Lower bounds from smaller clusters, for a negative biexciton with hole masses 1.5 and 1 and electron masses 3, 3 and 1.5

Five point charges move in continuous three-dimensional space, with H = Σ pᵢ²/2mᵢ + Σᵢ<ⱼ qᵢqⱼ/rᵢⱼ and ħ = 1. Particles 1 to 5 have charges −1, −1, +1, −1, +1 and masses 3, 3, 1.5, 1.5, 1. E is the bottom of the spectrum, at zero total momentum, with identical particles symmetric in space. Labels such as 13 name groups of particles. Bound E by splitting H.

Bounds are rounded outwards (lower ones down, upper ones up), with each ν in the sums over pairs rounded down. Gaps, and percentages of them, come from the printed numbers.

If H is split into pieces, E is at least the sum of their ground energies. An attraction −g/r with kinetic energy νk²/2, where the momentum k is conjugate to the separation, has the ground energy −g²/(2ν). An isolated pair has ν = 1/mᵢ + 1/mⱼ:
attracting pairs | g | ν | energy alone
13, 23 | 1 | 1 | −0.5
15, 25 | 1 | 4/3 | −0.375
34 | 1 | 4/3 | −0.375
45 | 1 | 5/3 | −0.3

Drop the repulsions (12, 14, 24, 35) and divide each particle's kinetic energy equally among its attractions. Rounded down, the pairs get ν₁₃ = ν₂₃ = 7/18; ν₁₅ = ν₂₅ = 0.5; ν₃₄ = 5/9; ν₄₅ = 2/3, so E ≥ −½[2 × 1/(7/18) + 2 × 1/0.5 + 1/(5/9) + 1/(2/3)] ≥ −6.2215. Better, particle 1 gives 0.62 to 13 and 0.38 to 15; 2 gives 0.62 to 23 and 0.38 to 25; 3 gives 0.44 to 13, 0.44 to 23 and 0.12 to 34; 4 gives 0.63 to 34 and 0.37 to 45; 5 gives 0.37 to 15, 0.38 to 25 and 0.25 to 45. Then ν₁₃ = ν₂₃ = ν₃₄ = 0.5; ν₁₅ = ν₄₅ = 0.4966; ν₂₅ = 0.5066, and E ≥ −½[3 × 1/0.5 + 2 × 1/0.4966 + 1/0.5066] ≥ −6.0007.

At zero total momentum p₁ can be eliminated, and any combination Σcₙpₙ with cⱼ − cᵢ = 1 (and c₁ = 0) is conjugate to the separation of i and j. A semidefinite program picks
k₁₃ = 0.539p₂ + p₃ + 0.539p₄ + 0.389p₅, ν₁₃ = 0.681
k₁₅ = 0.418p₂ + 0.302p₃ + 0.433p₄ + p₅, ν₁₅ = 0.773
k₂₃ = −0.539p₂ + 0.461p₃ − 0.15p₅, ν₂₃ = 0.681
k₂₅ = −0.418p₂ − 0.117p₃ + 0.015p₄ + 0.582p₅, ν₂₅ = 0.773
k₃₄ = −0.323p₃ + 0.677p₄ + 0.119p₅, ν₃₄ = 0.815
k₄₅ = −0.089p₃ − 0.565p₄ + 0.435p₅, ν₄₅ = 0.883
To three decimals, Σνk² is 0.666p₂² + 0.999p₃² + 0.998p₄² + 1.332p₅² + 0.666p₂·p₃ + 0.666p₂·p₄ + 0.666p₂·p₅ + 0.666p₃·p₄ + 0.666p₃·p₅ + 0.666p₄·p₅, and twice the kinetic energy is 0.667p₂² + p₃² + p₄² + 1.333p₅² + 0.667p₂·p₃ + 0.667p₂·p₄ + 0.667p₂·p₅ + 0.667p₃·p₄ + 0.667p₃·p₅ + 0.667p₄·p₅. Unrounded, the latter minus the former is positive semidefinite. So E ≥ −½[2 × 1/0.681 + 2 × 1/0.773 + 1/0.815 + 1/0.883] ≥ −3.9419.

A triple can also keep part of a repulsion. Each takes a positive part of the kinetic form, which fixes its three ν (rounded here, with their shares of the isolated values; the rest of each is spent in triples that lack that pair). Its energy is at least inf (hφ)/φ for its Hamiltonian h and any φ > 0 (Barta). Here log φ is a polynomial of 255 terms in compactified distances, and Bernstein expansions verify the infimum. With optimized shares:
135 (and likewise 235): potential −0.26/r₁₃ − 0.3/r₁₅ + 0.345/r₃₅, with ν₁₃ = 0.2420 (24%), ν₁₅ = 0.3222 (24%), ν₃₅ = 0.0057 (0.34%). Its pair 13 alone would have −0.1397, and the triple is above −0.14139.
123: potential −0.44/r₁₃ − 0.44/r₂₃ + 0.53/r₁₂, with ν₁₃ = 0.4026 (40%), ν₂₃ = 0.4026 (40%), ν₁₂ = 0.0063 (0.95%). Its pair 13 alone would have −0.2404, and the triple is above −0.24190.
134 (and likewise 234): potential −0.3/r₁₃ − 0.375/r₃₄ + 0.5/r₁₄, with ν₁₃ = 0.2682 (27%), ν₃₄ = 0.4191 (31%), ν₁₄ = 0.0168 (1.7%). Its pair 13 alone would have −0.1678, and the triple is above −0.16813.
345: potential −0.25/r₃₄ − 0.26/r₄₅ + 0.31/r₃₅, with ν₃₄ = 0.3270 (25%), ν₄₅ = 0.3537 (21%), ν₃₅ = 0.0025 (0.15%). Its pair 34 alone would have −0.09557, and the triple is above −0.09613.
125: potential −0.38/r₁₅ − 0.38/r₂₅ + 0.47/r₁₂, with ν₁₅ = 0.4342 (33%), ν₂₅ = 0.4342 (33%), ν₁₂ < 0.0001. Its pair 15 alone would have −0.1663, and the triple is above −0.16670.
145 (and likewise 245): potential −0.32/r₁₅ − 0.37/r₄₅ + 0.5/r₁₄, with ν₁₅ = 0.3587 (27%), ν₄₅ = 0.4795 (29%), ν₁₄ = 0.0088 (0.88%). Its pair 15 alone would have −0.1427, and the triple is above −0.14313.
So E ≥ −2 × 0.14139 − 0.24190 − 2 × 0.16813 − 0.09613 − 0.16670 − 2 × 0.14313 ≥ −1.4101.

From above, 300 correlated Gaussians give E ≤ −0.9227, in ball arithmetic. Relative to that energy:
pieces | E ≥ | gap | seconds
pairs, equal shares | −6.2215 | 574% | –
pairs, tuned shares | −6.0007 | 550% | –
pairs, mixed momenta | −3.9419 | 327% | 0.05
triples | −1.4101 | 53% | 120
Thus −1.4101 ≤ E ≤ −0.9227, from the row for triples. Triples close 84% of the gap that pairs leave.

The rest is uncertified. The triples' own trial energies add up to −1.4027, so up to about 1.5% of their gap comes from bounding them, and the rest from the splitting. With the repulsions dropped, the best triples would give about −3.81. In the Gaussian state the repulsion is 0.393 (12), 0.494 (14, 24) and 0.384 (35), or 42% of the pairs' gap of 3.0192. Each triple's mean in that state exceeds its bound. The last column is the loss, relative to |E|, of the best splitting without that triple and its copies.
triple | mean | excess, over all copies | loss without it
135 (×2) | −0.10696 | 0.06886 | 24%
123 | −0.20838 | 0.03352 | 22%
134 (×2) | −0.10313 | 0.13000 | 29%
345 | −0.01405 | 0.08208 | 5.9%
125 | −0.11403 | 0.05267 | 15%
145 (×2) | −0.08303 | 0.12020 | 28%

The relaxations' optimal ⟨1/r⟩, beside the Gaussian state's:
pairs | coupling | pairs' optimum | triples' optimum | Gaussians
12 | +1 | dropped | 0.055 | 0.393
13, 23 | −1 | 1.47 | 0.58 | 0.693
14, 24 | +1 | dropped | under 0.003 | 0.247
15, 25 | −1 | 1.29 | 0.47 | 0.545
34 | −1 | 1.23 | 0.43 | 0.313
35 | +1 | dropped | 0.037 | 0.384
45 | −1 | 1.13 | 0.37 | 0.327